A two-dimensional donor in a disc with a magnetic field and a flux line: local-energy bounds

In effective atomic units, H = ½(−i∇ + A)² − 1/r acts in the 2D continuum region r < 2, with ψ = 0 at r = 2. The vector potential A_φ = 0.25r + 0.5/r describes a uniform field B = 0.5 and a line of 0.5 flux quanta at the centre. States go as e^(imφ). The wave function is regular at r = 0. Bound E, the second level with m = 0, from both sides. Levels are counted within that sector.

Bounds, including intermediate ones, are rounded outwards (lower ones down, upper ones up). Gaps and shortfalls come from the printed numbers.

Here ½(m/r + A_φ)² = 0.125/r² + 0.125 + 0.03125r², so the kinetic energy has angular momentum 1/2. The terms 0.125 + 0.03125r² are at least 0.125. Removing the wall at r = 2 lowers every level, to the Coulomb level n = 1/2 + 3/2 = 2, so E ≥ −1²/(2·2²) + 0.125 = 0. A share 0.32 of the kinetic energy holds −1/r above its level n = 1, −0.5/0.32. The other 0.68 sees the empty cavity, whose second level exceeds 4.934, so E ≥ 0.68·4.934 − 0.5/0.32 + 0.125 ≥ 1.917. The tangent 1/r ≤ (1/8)/r² + 2 turns the empty cavity's Bessel order 1/2 into 0. That function's second positive zero exceeds 5.52, so E ≥ 5.52²/8 − 2 + 0.125 ≥ 1.933.

Put r = 2x and write the radial function as r^(1/2) f(x). On 0 < x < 1,
  Hf = [−x f″ − 2f′ − (4 − x − x³)f]/(8x).
The boundary condition is f(1) = 0. Any such f with one simple node and a bounded local energy e = Hf/f is the second eigenfunction of H − e, with eigenvalue 0, so E lies between the extremes of e. The node is put at x = 4/9. For e to stay finite, f needs f′(0) = −2f(0) (the cusp), f″(1) = −2f′(1) and f″(4/9) = −(9/2)f′(4/9).

Degree 5 allows:
  f = (1 − x)(4 − 9x)(48 + 60x − 119x² + 36x³) = 192 − 384x − 824x² + 2231x³ − 1539x⁴ + 324x⁵,
  f′ = −384 − 1648x + 6693x² − 6156x³ + 1620x⁴,
  f″ = −1648 + 13386x − 18468x² + 6480x³,
  8x·Hf = 6672x − 23860x² + 21224x³ − 1717x⁴ − 3659x⁵ + 2555x⁶ − 1539x⁷ + 324x⁸,
  e = (1668 − 544x − 215x² + 96x³ − 119x⁴ + 36x⁵)/(384 + 480x − 952x² + 288x³).
Expand both polynomials in x^j(1 − x)^(5 − j):
j | numerator | denominator | ratio
0 | 1668 | 384 | 4.34
1 | 7796 | 2400 | 3.25
2 | 14289 | 4808 | 2.97
3 | 12867 | 4152 | 3.10
4 | 5592 | 1560 | 3.58
5 | 922 | 200 | 4.61
The denominators are positive, so f has no other zero and e is a weighted mean of the ratios. Rows 2 and 5 prove 2.97 ≤ E ≤ 4.61.

Degree 7 does better:
  f = (1 − x)(4 − 9x)(496 + 620x − 659x² − 1123x³ + 1213x⁴ − 297x⁵) = 1984 − 3968x − 6232x² + 9655x³ + 13520x⁴ − 27064x⁵ + 14778x⁶ − 2673x⁷,
  f′ = −3968 − 12464x + 28965x² + 54080x³ − 135320x⁴ + 88668x⁵ − 18711x⁶,
  f″ = −12464 + 57930x + 162240x² − 541280x³ + 443340x⁴ − 112266x⁵,
  8x·Hf = 55248x − 94900x² − 313268x³ + 763527x⁴ − 505132x⁵ + 73167x⁶ + 38990x⁷ − 29737x⁸ + 14778x⁹ − 2673x¹⁰,
  e = (13812 + 21164x − 40611x² + 11277x³ + 1742x⁴ − 1420x⁵ + 1213x⁶ − 297x⁷)/(3968 + 4960x − 5272x² − 8984x³ + 9704x⁴ − 2376x⁵).
Expand both polynomials in x^j(1 − x)^(7 − j):
j | numerator | denominator | ratio
0 | 13812 | 3968 | 3.481
1 | 117848 | 32736 | 3.600
2 | 376425 | 107816 | 3.491
3 | 609102 | 177936 | 3.423
4 | 547440 | 159128 | 3.440
5 | 272870 | 77840 | 3.506
6 | 69320 | 19600 | 3.537
7 | 6880 | 2000 | 3.440
Rows 3 and 1 prove 3.423 ≤ E ≤ 3.600. Subdivision sharpens that to 3.440 ≤ E ≤ 3.529, with e least at x = 1.

The next level in the sector is Δ ≈ 5.99 higher. Polynomials that share a numerical solution's node, near x = 0.4453, are fitted to flatten e about its energy. Checked exactly, they give:
degree | lower | upper | gap/Δ | seconds
7 | 3.459 | 3.522 | 0.011 | 0.01
9 | 3.4932 | 3.4950 | 3.0e-4 | 0.02
11 | 3.494153 | 3.494177 | 4.0e-6 | 0.03
13 | 3.49416511 | 3.49416536 | 4.2e-8 | 0.03

At E ≈ 3.4942 the eigenfunction's series begins 1 − 2x − 3.16x² + 5.55x³ + 3.20x⁴ − 5.48x⁵, and f/1984 begins 1 − 2x − 3.14x² + 4.87x³ + 6.81x⁴ − 13.6x⁵. The printed f of degree 7 has ⟨r⟩ ≈ 1.025, against 1.023 for the eigenfunction (both uncertified). Its bounds are 0.015 Δ apart, while its mean energy is only 4.8e-6 Δ below E (from unrounded values). With the node held at 4/9, the fit of degree 13 gives only 3.476 ≤ E ≤ 3.519, a gap of 0.0072 Δ. The comparison bounds fall short of the best upper bound by 0.58 Δ (free atom), 0.26 Δ (shared kinetic energy) and 0.26 Δ (inverse-square tangent).

Local-energy bounds on the same level as the outer wall moves:
outer wall's r | lower | upper
1.4 | 7.9385 | 7.9386
1.8 | 4.4695 | 4.4696
2 | 3.4941 | 3.4942
2.6 | 1.8724 | 1.8725